Lattice gas on a chain with the infinite-range repulsion 216/r³, altered at short range

Each site of an infinite chain holds at most one classical particle, and every pair at distance r costs V(r) = 216/r³, except that V(3) = 3 and V(4) = 8. Bound the least energy per site, E₀, over all configurations of density θ = 2/5, 3/5, 5/8 or 3/4.

Bounds, including those on the terms of a sum, are rounded outwards (lower ones down, upper ones up) after allowing for numerical error, so even a round value can move by one in the last place. Gaps come from the printed bounds.

Number the particles along the chain. The distance from one to its k-th successor is an integer with mean k/θ. If a potential U is convex, Jensen's inequality says that it costs least when that distance takes only the two nearest integers. Summing over k gives Hubbard's lower bound.

Here V = 216, 27, 3, 8, 1.728, 1, … is not convex, as its second difference is −11.272 at r = 4. The greatest convex U below V differs from it in U(4) = 7/3 and U(5) = 5/3.

Another bound treats distances below R exactly, by a linear program over the frequencies of R-site windows. The positive tail can be dropped, or kept as a convex potential by extending it linearly inwards. For R = 5 the extension is 116/25, 3.912, 3.184 and 2.456 at r = 1, 2, 3 and 4, which leaves 5284/25, 23.088, −0.184 and 5.544 for the windows. Hubbard's bound on the convex part is then added to theirs.

At θ = 2/5, k = 1 to 2 cost at least (U(2) + U(3))/2 = 15 and U(5) ≥ 1.6666 per particle. Each further 2 in k adds 5 to the distances, and all those terms add at least 1.0804. The sum, times θ, gives E₀ ≥ 7.0988. The most even pattern, 10100 repeated, has E ≤ 7.1234. No period of up to 18 sites does better. So Hubbard's bound leaves a gap of 0.35% of that energy. The table gives the lower bounds from windows, with their gaps.

R | tail dropped | tail kept
5 | 6.0000 (16%) | 7.1233 (0.0014%)
6 | 6.6911 (6.1%) | 7.1233 (0.0014%)
8 | 6.8171 (4.3%) | 7.1233 (0.0014%)
10 | 6.9015 (3.1%) | 7.1233 (0.0014%)

So 7.1233 ≤ E₀ ≤ 7.1234, which meet to within rounding.

At θ = 3/5, k = 1 to 3 cost at least (U(1) + 2U(2))/3 = 90, (2U(3) + U(4))/3 ≥ 2.77777 and U(5) ≥ 1.66666 per particle. Each further 3 in k adds 5 to the distances, and all those terms add at least 1.90069. The sum, times θ, gives E₀ ≥ 57.807. The most even pattern, 11010 repeated, has E ≤ 58.978. No period of up to 18 sites does better. So Hubbard's bound leaves a gap of 2.0%.

R | tail dropped | tail kept
5 | 56.800 (3.7%) | 58.977 (0.0017%)
6 | 57.836 (1.9%) | 58.977 (0.0017%)
8 | 58.288 (1.2%) | 58.977 (0.0017%)
10 | 58.516 (0.78%) | 58.977 (0.0017%)

So 58.977 ≤ E₀ ≤ 58.978, which meet to within rounding.

At θ = 5/8, k = 1 to 5 cost at least (2U(1) + 3U(2))/5 = 102.6, (4U(3) + U(4))/5 ≥ 2.8666, (U(4) + 4U(5))/5 = 1.8, (3U(6) + 2U(7))/5 ≥ 0.8518 and U(8) ≥ 0.4218 per particle. Each further 5 in k adds 8 to the distances, and all those terms add at least 0.8712. The sum, times θ, gives E₀ ≥ 68.382. The most even pattern, 11011010 repeated, has E ≤ 69.830. No period of up to 18 sites does better. So Hubbard's bound leaves a gap of 2.1%.

R | tail dropped | tail kept
5 | 67.625 (3.2%) | 69.829 (0.0014%)
6 | 68.488 (1.9%) | 69.829 (0.0014%)
8 | 69.021 (1.2%) | 69.829 (0.0014%)
10 | 69.359 (0.67%) | 69.829 (0.0014%)

So 69.829 ≤ E₀ ≤ 69.830, which meet to within rounding.

At θ = 3/4, k = 1 to 3 cost at least (2U(1) + U(2))/3 = 153, (U(2) + 2U(3))/3 = 11 and U(4) ≥ 2.333 per particle. Each further 3 in k adds 4 to the distances, and all those terms add at least 3.699. The sum, times θ, gives E₀ ≥ 127.52. The most even pattern, 1110 repeated, has E ≤ 131.81. Repeating 11110110 does better, with E ≤ 130.40. So Hubbard's bound leaves a gap of 2.2%.

R | tail dropped | tail kept
5 | 127.37 (2.3%) | 130.37 (0.023%)
6 | 128.36 (1.6%) | 130.38 (0.015%)
8 | 129.26 (0.87%) | 130.39 (0.0077%)
10 | 129.73 (0.51%) | 130.39 (0.0077%)

So 130.39 ≤ E₀ ≤ 130.40, which meet to within rounding.

The linear programs took 0.7 s.